A strict-correlation bound on the ground state of two electrons hopping on 11 sites of a square lattice

A finite lattice model has two spin-polarized electrons, at most one per site. The sites are A (0,0), B (1,0), C (1,1), D (2,1), E (0,2), F (1,2), G (0,3), H (1,3), J (2,3), K (3,3), L (0,4):

  A B
    C D
  E F
  G H J K
  L

The Coulomb pair energy 100/r is rounded to w = 100, 71, 50, 45, 35, 33, 32, 28, 25, 24, 24 at squared distances r² = 1, 2, 4, 5, 8, 9, 10, 13, 16, 17, 18. A trap 5r² around F gives the rounded site energies v = A 25, B 20, C 5, D 10, E 5, F 0, G 10, H 5, J 10, K 25, L 25. With n_i counting the particles on site i, the Hamiltonian is Ĥ = T + Σ v_i n_i + W, where W is the total repulsion and T hops with amplitude −t = −15 along the bonds AB, BC, CD, CF, EF, EG, FH, GH, GL, HJ, JK. E₀ is its lowest eigenvalue.

Bounds are rounded outwards (lower ones down, upper ones up). Gaps come from the printed numbers.

The pair energies are
    B   C   D  E   F   G   H   J   K   L
A 100  71  45 50  45  33  32  28  24  25
B     100  71 45  50  32  33  32  28  24
C         100 71 100  45  50  45  35  32
D             45  71  35  45  50  45  28
E                100 100  71  45  32  50
F                     71 100  71  45  45
G                        100  50  33 100
H                            100  50  71
J                                100  45
K                                     32

Upper bounds. Without hopping, the best configuration (list of occupied sites) is DG, with repulsion 35 and site energy 20, so E₀ ≤ 55. A trial vector from diagonalizing 55 states gives E₀ ≤ 4.37, with ⟨n⟩ = A 0.09, B 0.31, C 0.40, D 0.16, E 0.08, F 0.10, G 0.32, H 0.34, J 0.12, K 0.02, L 0.07 (rounding makes them total 2.01). Gaps are relative to the 50.63 that hopping gains.

Lower bounds. For any potential u, Ĥ = (T + Σ (v_i + u_i) n_i) + (W − Σ u_i n_i). The first part describes free fermions, and is at least the sum of its lowest filled levels, which are rounded down here. The second is classical, and is at least its minimum over the 55 configurations.
1. Take u = 0. The filled levels sum to −30.90 − 15.31 = −46.21. The classical minimum is 24, at AK (tied with BL). So E₀ ≥ −22.21 (gap 52%).
2. Take u = −v, which leaves bare hopping. The filled levels sum to −36.27 − 25.55 = −61.82. The classical minimum is 35 + 20 = 55, at DG. So E₀ ≥ −6.82 (gap 22%).
3. Take the mean field of the trial occupations, Σ_{j≠i} w_ij ⟨n_j⟩, rounded and shifted: u = (21, 16, 28, 31, 49, 67, 18, 25, 23, 0, 17). The filled levels sum to 0.62 + 10.39 = 11.01. The classical minimum is 45 − 88 = −43, at AF. So E₀ ≥ −31.99 (gap 72%).
4. Maximize over u, which is Kohn–Sham theory with the strictly correlated functional, and round: u = (1, 6, 23, 13, 23, 35, 13, 18, 13, 0, 0). The filled levels sum to −9.93 + 0.41 = −9.52. The classical minimum is 45 − 36 = 9, at AF (tied with 10 others). So E₀ ≥ −0.52 (gap 9.7%).

Before u is rounded, mixtures of the free ground states and of the classical minima share one density, A 0.09, B 0.28, C 0.38, D 0.16, E 0.12, F 0.16, G 0.29, H 0.31, J 0.12, K 0.03, L 0.06 (uncertified). The determinant of the filled levels is itself a trial state, with energy at most 6.1. The gap of 4.89 has two sources: the trial vector lies 1.11 above step 4's sum of levels and 3.78 above its classical minimum. Eight of the vector's likeliest configurations are
configuration | repulsion W | Σu | W − Σu above its minimum | probability
CG | 45 | 36 | 0 | 0.134
CH | 50 | 41 | 0 | 0.134
BH | 33 | 24 | 0 | 0.113
BG | 32 | 19 | 4 | 0.086
DG | 35 | 26 | 0 | 0.060
CJ | 45 | 36 | 0 | 0.053
DH | 45 | 31 | 5 | 0.049
BJ | 32 | 19 | 4 | 0.037

Changing the hopping, with u optimized anew and each gap relative to that hopping's gain:
t | E₀ ≥, with u = 0 | E₀ ≥, best u | E₀ ≤ | gap
2 | 25.8 | 50.79 | 52.36 | 59%
5 | 16.1 | 39.72 | 42.68 | 24%
15 | −22.3 | −0.52 | 4.37 | 9.7%
20 | −42.3 | −20.97 | −15.56 | 7.7%
50 | −164.5 | −144.29 | −137.55 | 3.5%
200 | −781.7 | −762.17 | −754.45 | 0.95%